A lower bound from overlapping impurity models for a 12-site piece of the triangular lattice in the Hubbard model

The sites, with one orbital each, lie on a triangular grid:

   1
 2   3   4   5   6
       7   8   9
        10  11
          12

The 21 nearest-neighbour bonds are 1–2–3–4–5–6, 7–8–9, 10–11–12, 1–3, 3–7, 4–7, 4–8, 5–8, 5–9, 6–9, 7–10, 8–10, 8–11, 9–11 and 10–12. The Hamiltonian is H = −t Σ hᵢⱼ + U Σ nᵢ↑nᵢ↓, where hᵢⱼ = Σσ (c†ᵢσ cⱼσ + h.c.) hops along a bond. Here t = 1 and U = 3, so energies are in units of t.

We bound E₀, the lowest energy of this finite lattice model with 12 electrons, by writing H as small impurity models plus free electrons.

Bounds are rounded outwards (lower ones down, upper ones up). Gaps and their percentages come from the printed numbers.

The one-electron levels are −4.022, −2.375, −1.879, −1.211, 0.144, 0.347, 0.676, 1, 1.532, 1.720, 2 and 2.069, so 12 free electrons close a shell below a gap of 0.329. The best determinant found, which breaks spin symmetry with |n↑ − n↓| up to 0.71, gives −9.123 and a Lanczos vector of spin 0 over 853,776 determinants gives E₀ ≤ −10.319. The difference, 1.196, serves as the correlation energy.

Let P be the spin-summed density matrix of free electrons at a temperature τ. For τ = 2, the best of seven tried for single sites, the chemical potential is 0.09 and the occupations, each rounded from its full value, are 1.77, 1.55, 1.46, 1.31, 0.99, 0.93, 0.85, 0.78, 0.65, 0.61, 0.55 and 0.54. In P, site i is tied to just one other orbital, its bath fᵢ ∝ Σ Pᵢⱼcⱼ over j ≠ i. Since 3n↑n↓ = 1.5(n − 1)² + 1.5(n − 1), we take from H, for each site, the two-orbital piece 1.5(nᵢ − 1)² − vΣσ(c†ᵢσfᵢσ + h.c.) + a(nᵢ − 1) + b(Σσ f†ᵢσfᵢσ − 1), with fᵢ normalized. What remains has no interaction, and the lowest energies of all the parts add up to a lower bound, although the fᵢ overlap. A piece's lowest energy is taken over all electron numbers. Below, fᵢ is row i of 100P, rounded and without its smallest entries, for the first of the equivalent sites; v, a and b are tuned; and the slack is the piece's mean in the symmetry-averaged trial state less its bound.

sites | fᵢ ∝ | v | a | b | energy ≥ | slack
1, 2 | 24c₂ + 23c₃ | 0.56 | −0.22 | −0.44 | −0.6063 | 0.084
3 | 23c₁ + 23c₂ + 22c₄ + 22c₇ | 0.61 | −0.23 | −0.5 | −0.6901 | 0.138
4, 7 | 22c₃ + 21c₅ + 21c₇ + 20c₈ − 2c₉ − 2c₁₀ − 2c₁₁ | 0.61 | −0.44 | −0.46 | −0.6822 | 0.143
5, 10 | 22c₆ + 21c₄ + 21c₉ + 20c₈ − 2c₇ − 2c₁₀ − 2c₁₁ | 0.62 | −0.38 | −0.49 | −0.7011 | 0.144
6, 12 | 22c₅ + 22c₉ − 2c₈ | 0.46 | −0.58 | −0.28 | −0.4457 | 0.136
8 | 20c₄ + 20c₅ + 20c₇ + 20c₉ + 20c₁₀ + 20c₁₁ − 2c₆ − 2c₁₂ | 0.83 | −0.35 | −0.79 | −1.0967 | 0.147
9, 11 | 22c₆ + 21c₅ + 21c₁₁ + 20c₈ − 2c₄ − 2c₇ − 2c₁₀ | 0.63 | −0.35 | −0.5 | −0.7189 | 0.156

The 12 pieces add up to at least −8.0952. H's one-body matrix less theirs has eigenvalues e = 0.261, 0.364, 0.408, 0.594, 0.636, 0.637, 0.641, 0.642, 1.312, 1.394, 1.626 and 1.636, and the remainder is Σ e(n − 1) over those orbitals. With 12 electrons Σ e(n − 1) is at least −4.351, so E₀ ≥ −4.351 − 8.0952 = −12.4462. The 12 pieces' slacks add up to 1.611, which is 76% of the 2.1272 between this and the upper bound. The pieces take so much hopping that the gap at the Fermi level shrinks from 0.329 to almost nothing in the remainder.

With P unrounded, τ sets how far the baths reach. A piece can also be a bond with its baths (orthogonalized to it and each other), any one-body terms and tuned shares of U. Each bound is found and verified in about 0.1 s for sites and 1.3 s for bonds, and gaps are shares of the correlation energy.

τ | neighbours' share of Σ Pᵢⱼ², i ≠ j | E₀ ≥ from 12 sites | gap | E₀ ≥ from 21 bonds | gap
0.1 | 80% | −13.568 | 272% | −11.844 | 128%
0.2 | 84% | −13.182 | 239% | −11.740 | 119%
0.3 | 87% | −13.014 | 225% | −11.710 | 116%
0.5 | 91% | −12.814 | 209% | −11.734 | 118%
0.7 | 94% | −12.617 | 192% | −11.729 | 118%
1 | 96% | −12.473 | 180% | −11.703 | 116%
2 | 99% | −12.334 | 168% | −11.735 | 118%

Without baths, the bounds and gaps are −17.323 (586%) for sites, −16.144 (487%) for bonds, −13.335 (252%) for triples and −12.570 (188%) for connected sets of four. At best, −11.703 ≤ E₀ ≤ −10.319. At other U, the best of those temperatures give:

U | best determinant | E₀ ≤ | τ | E₀ ≥ from sites | gap | τ | E₀ ≥ from bonds | gap
0.5 | −16.4127 | −16.4518 | 0.1 | −16.6785 | 580% | 0.1 | −16.5311 | 203%
1 | −14.845 | −15.003 | 0.1 | −15.656 | 413% | 0.1 | −15.264 | 165%
2 | −11.778 | −12.410 | 2 | −13.827 | 224% | 0.3 | −13.286 | 139%
4 | −7.009 | −8.643 | 2 | −11.142 | 153% | 2 | −10.256 | 99%
8 | −3.514 | −4.840 | 2 | −8.055 | 242% | 2 | −6.573 | 131%